Vibrational levels v = 0 to 4 of ¹⁰B¹¹⁸Sn

The ⁴Σ⁻ state of ¹⁰B¹¹⁸Sn, not rotating and with electron spin ignored, is modelled in cm⁻¹ on the whole line by

H = −3.58 d²/dx² + V, V = 23110y² − 500y³ + 600y⁴ + 600y⁵ + 500y⁶, y = 1 − e⁻ˣ < 1.

Here x = 1.4(r − 2.186) for a bond length r in Å, and the reduced mass 9.2291 u gives the kinetic coefficient K = 3.58. V was fitted to CCSD(T)/def2-TZVPP energies from 1.92 to 2.66 Å (rms error 1 cm⁻¹ about its unrounded minimum) and made to keep a single well outside that range; the rounded numbers define H.

Enclose the eigenvalues E₀ < … < E₄. Could a single Morse curve have these 5 levels? All claims are about this model, not about experiment.

Bounds, including derived ones and any figure marked "at least", are rounded outwards (lower ones down, upper ones up). Unless stated otherwise, widths and differences come from the printed numbers.

A lower bound on E₄ from a trial function needs one on E₅ first. The Morse curve M = 23100(y − 0.0005)² − 2 lies under V, since V − M ≈ 1.994 + 23.1y + 10y² − 500y³ + 600y⁴ + 600y⁵ + 500y⁶ is never negative for y ≤ 1 (Sturm's theorem). Its levels, 574.8576(v + ½) − 3.58(v + ½)² − 2, are lower bounds by the min–max principle: E₀ ≥ 284.5, E₁ ≥ 852.2, E₂ ≥ 1412.7, E₃ ≥ 1966.1, E₄ ≥ 2512.3 and E₅ ≥ 3051.4.

As trial functions take φ_v = exp(−(79.9 − v)x − 80.45e⁻ˣ) L_v^(159.8 − 2v)(160.9e⁻ˣ), with L a Laguerre polynomial. They are the eigenfunctions of a Morse curve close to 23170(y − 0.000622)², and their mean energies ε and variances σ² are rational. Kato's inequalities, ε − σ²/(β − ε) ≤ E_v ≤ ε + σ²/(ε − α) for E_(v−1) ≤ α < ε < β ≤ E_(v+1), pass each level's best bound so far to its neighbour. Going down, the first step is 2517.15632 − 14.359/(3051.4 − 2517.15632) for E₄. Going up from E₀ ≤ 286.7943, the first step is 854.95689 + 5.044/568.16259 for E₁.

v | ε | σ² | lower | upper
0 | 286.79420 | 2.798 | 286.7892 | 286.7943
1 | 854.95689 | 5.044 | 854.9478 | 854.9658
2 | 1416.05248 | 4.735 | 1416.0439 | 1416.0610
3 | 1970.10975 | 6.7296 | 1970.0974 | 1970.1219
4 | 2517.15632 | 14.359 | 2517.1294 | 2517.1826

Lehmann's method uses all functions at once: if (H − λ)(H − 3051.4) is negative on a j-dimensional space, at least j levels lie between λ and 3051.4, and as at most 5 lie below that, E_(5−j) > λ. Take exp(−(75.9 + k)x − 80.45e⁻ˣ) for k = 0, …, N − 1, which span φ₀ to φ₄ at N = 5. With Ritz values from above, the widths, in parts per million of the fundamental (568.2 cm⁻¹), are as follows. The first row is the table above, and the others are taken before rounding. Only the first row's time includes optimizing the exponents.

functions | E₀ | E₁ | E₂ | E₃ | E₄ | time
one each | 9.0 | 32 | 30 | 43 | 94 | 600 ms
N = 5 | 0.014 | 0.45 | 2.8 | 8.9 | 42 | 7 ms
N = 9 | <0.001 | <0.001 | <0.001 | <0.001 | 0.28 | 10 ms
N = 13 | <0.001 | <0.001 | <0.001 | <0.001 | <0.001 | 10 ms

Combining the same 5 functions divides the width by 640 for E₀, and by 2.2 for E₄. For v = 1 and 2, ε is provably below E_v (by up to 0.00067), so the mean alone would have been a false upper bound. The best of these enclosures for ¹⁰B¹¹⁸Sn, rounded outwards, are:

v | E_v | E_v − 2E_(v−1) + E_(v−2)
0 | [286.78987, 286.78988] | –
1 | [854.95755, 854.95756] | –
2 | [1416.05315, 1416.05316] | [−7.07210, −7.07206]
3 | [1970.10678, 1970.10679] | [−7.04199, −7.04195]
4 | [2517.14712, 2517.14713] | [−7.01331, −7.01327]

A Morse spectrum has equal second differences, so these levels are not one. Extrapolating it from the lowest three gives 6E₂ − 8E₁ + 3E₀ for v = 4. That lies in [2517.02803, 2517.02820], and is too low by at least 0.11 cm⁻¹.

Gaps and ratios use the printed bounds unless stated. Intermediate decimals and uncertified values are each rounded from full precision.